How strongly is ²⁰²Hg–⁸⁴Kr bound?

Let ρ = r/(4.1 Å) > 0 be the scaled separation in ²⁰²Hg–⁸⁴Kr, and u = 1/ρ. At rotational quantum number J, in cm⁻¹,

H = −B d²/dρ² + BJ(J + 1)u² + V, B = 0.01692, V = −129u⁶ − 524u⁸ + 511u¹⁰.

B belongs to the reduced mass 59.28 daltons. V was fitted to counterpoise-corrected CCSD(T) energies in a diffuse triple-zeta basis from 3.7 to 9.0 Å (rms error 2% of the depth), so its coefficients are not the true long-range constants. The rounded numbers define H, whose continuum starts at 0.

Bound the lowest energy E at J = 0, and find the highest J at which H has a negative eigenvalue. All claims are about this model, not about experiment.

Bounds, including the tabulated min U and any figure marked "at least" or "at most", are rounded outwards (lower ones down, upper ones up). The percentages below come from the printed numbers.

V is lowest at u = 0.9877 (r = 4.151 Å), so E ≥ −142.858. The harmonic quantum there is 18.59. For any W(u), H = B(−d/dρ + W)(d/dρ + W) + U at J = 0, with U = V − 0.01692(W² + u² dW/du), so E ≥ min U. The wall 511u¹⁰ keeps U bounded below only if W has degree at most 5, with a top coefficient of at most 174 in size. With a constant and one power, the bounds and their slack (the distance to the best upper bound below, −133.73114) are:

W | min U | slack/zero-point energy (9.13)
90 − 90u | −141.4 | 84%
90 − 93u² | −139.9 | 68%
90 − 95u³ | −138.4 | 51%
89.9 − 97u⁴ | −136.8 | 34%
89.4 − 98u⁵ | −135.3 | 17%

The best of these has U ≈ −135.231 + 296.479u⁵ − 120.709u⁶ − 524.000u⁸ + 348.500u¹⁰, with minima −135.23 at u = 0 and −135.29 at u = 0.99. Each row below adds the power for which the search found the highest bound (the time is for its last solution alone):

added | W | min U | slack | time
u³ | 78.0578 + 78.032u³ − 166.5893u⁵ | −133.7334 | 0.025% | 200 ms
u² | 84.54936 − 32.5428u² + 110.6236u³ − 173.12866u⁵ | −133.7325 | 0.015% | 300 ms
u⁴ | 88.90318 − 60.59575u² + 150.116u³ − 16.55483u⁴ − 172.3679u⁵ | −133.73189 | 0.0082% | 200 ms

From above, ρ^558 exp(−546.6ρ) has ⟨uⁿ⟩ = 1093.2ⁿ(1116 − n)!/1116!. Its kinetic energy is 4.5338 and ⟨V⟩ = −115.5179 − 455.5494 + 432.8495, so E ≤ −133.683. With the same exponential, Ritz's method gives −133.7306 with ρ^557 to ρ^560 and −133.73114 with ρ^555 to ρ^564. The dissociation energy of ²⁰²Hg–⁸⁴Kr thus lies in [133.73114, 133.73189] cm⁻¹, at least 93.6% of the well's depth. The harmonic level, min V plus half the quantum or −133.563, is too high by at least 0.16.

Rotation unbinds the pair once 0.01692J(J + 1) + U/u² ≥ 0 everywhere. With W = 0, V/u² ≥ −151.282, which rules out J ≥ 95. With W = 88.47945u − 26.13737u² + 81.05407u³ − 2.71156u⁴ − 166.83603u⁵,

U/u² ≈ −133.9572 + 79.1436u − 258.3610u² + 79.9937u³ + 271.0868u⁴ − 140.1271u⁵ − 66.5149u⁶ − 15.3087u⁷ + 40.0443u⁸ ≥ −144.0024,

and 0.01692·92·93 = 144.76752 rules out J ≥ 92. At J = 91, 60 powers of ρ give an energy of at most −2.09. So the last bound rotational level of ²⁰²Hg–⁸⁴Kr has J = 91.

Gaps and ratios use the printed bounds unless stated. Intermediate decimals and uncertified values are each rounded from full precision, but the harmonic level uses the printed min V and quantum. The final lower bound is that of the W with 5 adjustable terms.